Casimir bounds for Fe₇ as a sulfide-bridged trigonal prism with one end capped

Sites 1, 2, 3, 4 are Fe²⁺ (s = 2); sites 5, 6, 7 are Fe³⁺ (s = 5/2). H = Σ J Sᵢ·Sⱼ over 12 bonds (model values, cm⁻¹):
J = 300 on 5–6, 5–7, 6–7
J = 250 on 2–5, 3–6, 4–7
J = 100 on 2–3, 2–4, 3–4
J = 50 on 1–2, 1–3, 1–4
Bound E₀, the lowest of its 135,000 energies, by splitting H into solvable pieces.

Bounds, including those in the coupled state's steps, are rounded outwards (lower ones down, upper ones up). Gaps, the slack and its shares come from the printed numbers.

If H is a sum of pieces, E₀ is at least the sum of their lowest eigenvalues. S(A) sums the spins on the sites A, so S(A)² = Σ s(s+1) + 2Σ Sᵢ·Sⱼ. Two such spins of sizes a and b, coupled to c (written a ⊗ b → c), have S(A)·S(B) = [c(c+1) − a(a+1) − b(b+1)]/2. Images are under the 6 symmetries generated by (3 4)(6 7) and (2 3)(5 6).

Minimizing each bond, E₀ ≥ −3×50×2×(2 + 1) − 3×100×2×(2 + 1) − 3×250×2×(5/2 + 1) − 3×300×(5/2)×(5/2 + 1) = −15825. That would need S₂·S(1,3,4,5) = −3×6 − 7 = −25, below its minimum −19.

A star is a site with some of its neighbours. A linear program shares the couplings among stars:
  50 S₂·S(1,3,4,5) ≥ −50×2×(17/2 + 1) = −950; likewise S₃·S(1,2,4,6) and S₄·S(1,2,3,7)
  150 S₅·S(2,6,7) ≥ −150×(5/2)×(7 + 1) = −3000; likewise S₆·S(3,5,7) and S₇·S(4,5,6)
  50 S₂·S₅ ≥ −50×2×(5/2 + 1) = −350; likewise S₃·S₆ and S₄·S₇
Pairs in several pieces get their full J: 2×50 = 100 on 2–3; 150 + 2×50 = 250 on 2–5; 2×150 = 300 on 5–6 (and pairs equivalent by symmetry). So E₀ ≥ −3×950 − 3×3000 − 3×350 = −12900. No weights do better: ⟨Sᵢ·Sⱼ⟩ = −4 on 1–2, 1–3, 1–4, 2–3, 2–4, 3–4; −7 on 2–5, 3–6, 4–7; −6.5 on 5–6, 5–7, 6–7 obeys all such inequalities at this energy. But it makes S(1,2,3,4)² = 24 + 2×(−6×4) = −24, below its minimum 0.

Adding triangles and tetrahedra:
  25 S(1,2,3,4)² ≥ 0
  25 S(2,3,4)² ≥ 0
  150 S(5,6,7)² ≥ 150×(1/2)×(3/2) = 112.5
  250 S₂·S₅ ≥ −250×2×(5/2 + 1) = −1750; likewise S₃·S₆ and S₄·S₇
Pairs in several pieces get their full J: 2×50 = 100 on 2–3 (and pairs equivalent by symmetry). Subtract the squares' s(s+1) terms, 175×6 + 450×8.75 = 4987.5. So E₀ ≥ 112.5 − 3×1750 − 4987.5 = −10125. Bicliques such as S(1,2)·S(3,4) gain nothing.

S(A)², S(B)² and S(A)·S(B) commute, so mixed pieces are solvable too, bonded or not:
  21 S(2…7)² ≥ 21×(1/2)×(3/2) = 15.75
  22 S₂·S(1,3,4,5) + 4 S(1,3,4,5)² is least at 2 ⊗ 11/2 → 7/2: 22×(−13) + 4×35.75 = −143 [3 images]
  −34 S₂·S(3,4,6,7) + 34 S(3,4,6,7)² is least at 2 ⊗ 1 → 3: −34×2 + 34×2 = 0 [3 images]
  −8 S₅·S(1,3,4) + 3 S(1,3,4)² is least at 5/2 ⊗ 3 → 11/2: −8×7.5 + 3×12 = −24 [3 images]
  50 S₅·S(2,6,7) + 12 S(2,6,7)² is least at 5/2 ⊗ 5 → 5/2: 50×(−15) + 12×30 = −390 [3 images]
  −100 S₂·S(6,7) + 33 S(6,7)² is least at 2 ⊗ 3 → 5: −100×6 + 33×12 = −204 [3 images]
Pairs in several pieces get their full J: 22 + 2×8 + 2×6 = 50 on 1–2; 8 − 8 = 0 on 1–5; 68 + 42 + 2×22 + 8 + 6 − 2×34 = 100 on 2–3; 2×68 + 50 + 42 + 22 = 250 on 2–5; 68 + 42 + 24 + 8 − 8 − 34 − 100 = 0 on 2–6; 68 + 66 + 2×50 + 42 + 24 = 300 on 5–6 (and pairs equivalent by symmetry). Subtract the squares' s(s+1) terms, 366×6 + 549×8.75 = 6999.75. So E₀ ≥ 15.75 − 3×143 − 3×24 − 3×390 − 3×204 − 6999.75 = −9267.

Any state's mean energy bounds E₀ from above. A collinear state with 3, 4, 5 down frustrates 1–2, 3–4, 6–7 and gives −2×1875 − 3×1250 − 2×400 − 2×200 + 200 + 400 + 1875 = −6225. In a coupled state Sᵢ acts as gᵢS(A) (projection theorem), with g = 1 at first. Joining A to B adds the energy K times the product S(A)·S(B), where K = Σ J gᵢgⱼ over the bonds between them:
  Align S(3,5) to 9/2: g = 4/9 for s = 2 and 5/9 for s = 5/2.
  S₂ with S(3,5), 2 ⊗ 9/2 → 5/2: product (8.75 − 6 − 24.75)/2 = −11, K = 100×(4/9) + 250×(5/9) = 550/3, energy −6050/3; g scales by (6 − 11)/8.75 = −4/7 and 11/7.
  S(2,3,5) with S₆, 5/2 ⊗ 5/2 → 1: product (2 − 8.75 − 8.75)/2 = −7.75, K = 250×(44/63) + 300×(55/63) = 27500/63, energy < −3382.93; g scales by 1/2 and 1/2.
  S(2,3,5,6) with S₄, 1 ⊗ 2 → 3: product (12 − 2 − 6)/2 = 2, K = 100×(−2/7) + 100×(22/63) = 400/63, energy 800/63; g scales by (2 + 2)/12 = 1/3 and 2/3.
  S(2…6) with S₇, 3 ⊗ 5/2 → 1/2: product (0.75 − 12 − 8.75)/2 = −10, K = 250×(2/3) + 300×(55/378) + 300×(1/6) = 16400/63, energy < −2603.17; g scales by (12 − 10)/0.75 = 8/3 and −5/3.
  S₁ with S(2…7), 2 ⊗ 1/2 → 3/2: product (3.75 − 6 − 0.75)/2 = −1.5, K = 50×(−16/63) + 50×(176/567) + 50×(16/9) = 52000/567, energy < −137.56.
So E₀ ≤ −6050/3 − 3382.93 + 800/63 − 2603.17 − 137.56 < −8127.6, with S = 3/2.

method | certified E₀ | relative gap to −8782.8
12 bonds | ≥ −15825.0 | 80%
+ 49 stars | ≥ −12900.0 | 47%
+ 6 triangles and tetrahedra | ≥ −10125.0 | 15%
+ 6 bicliques | ≥ −10125.0 | 15%
16 pieces as above | ≥ −9267.0 | 5.5%
best mixed pieces found (<0.1 s) | ≥ −9258.0 | 5.4%
SDP, ⟨O†O⟩ ≥ 0 for O linear in the spins (6 moments, <0.1 s) | ≥ −10313.0 | 17%
SDP, O quadratic (56 moments, <0.1 s) | ≥ −8973.9 | 2.2%
collinear | ≤ −6225.0 | 29%
coupled | ≤ −8127.6 | 7.5%
matrix-product state (70 multiplets kept, S = 3/2, 0.9 s) | ≤ −8782.8 | 0

Uncertified ⟨Sᵢ·Sⱼ⟩, averaged over images, in the matrix-product state (coupled state in brackets): −0.57 (−0.92) on 1–2, −2.24 (−1.59) on 2–3, −6.23 (−6.06) on 2–5, −3.73 (−3.30) on 5–6. The last split's slack, −8782.8 + 9267 = 484.2, divides among its pieces by how far their means in that state (from unrounded correlations) exceed their minima:
piece | mean | minimum | share with images
−34 S₂·S(3,4,6,7) + 34 S(3,4,6,7)² | 71 | 0 | 44%
−100 S₂·S(6,7) + 33 S(6,7)² | −163.5 | −204 | 25%
−8 S₅·S(1,3,4) + 3 S(1,3,4)² | −6.5 | −24 | 11%
50 S₅·S(2,6,7) + 12 S(2,6,7)² | −372.6 | −390 | 11%
22 S₂·S(1,3,4,5) + 4 S(1,3,4,5)² | −128 | −143 | 9%
21 S(2…7)² | 16.2 | 15.75 | <0.5%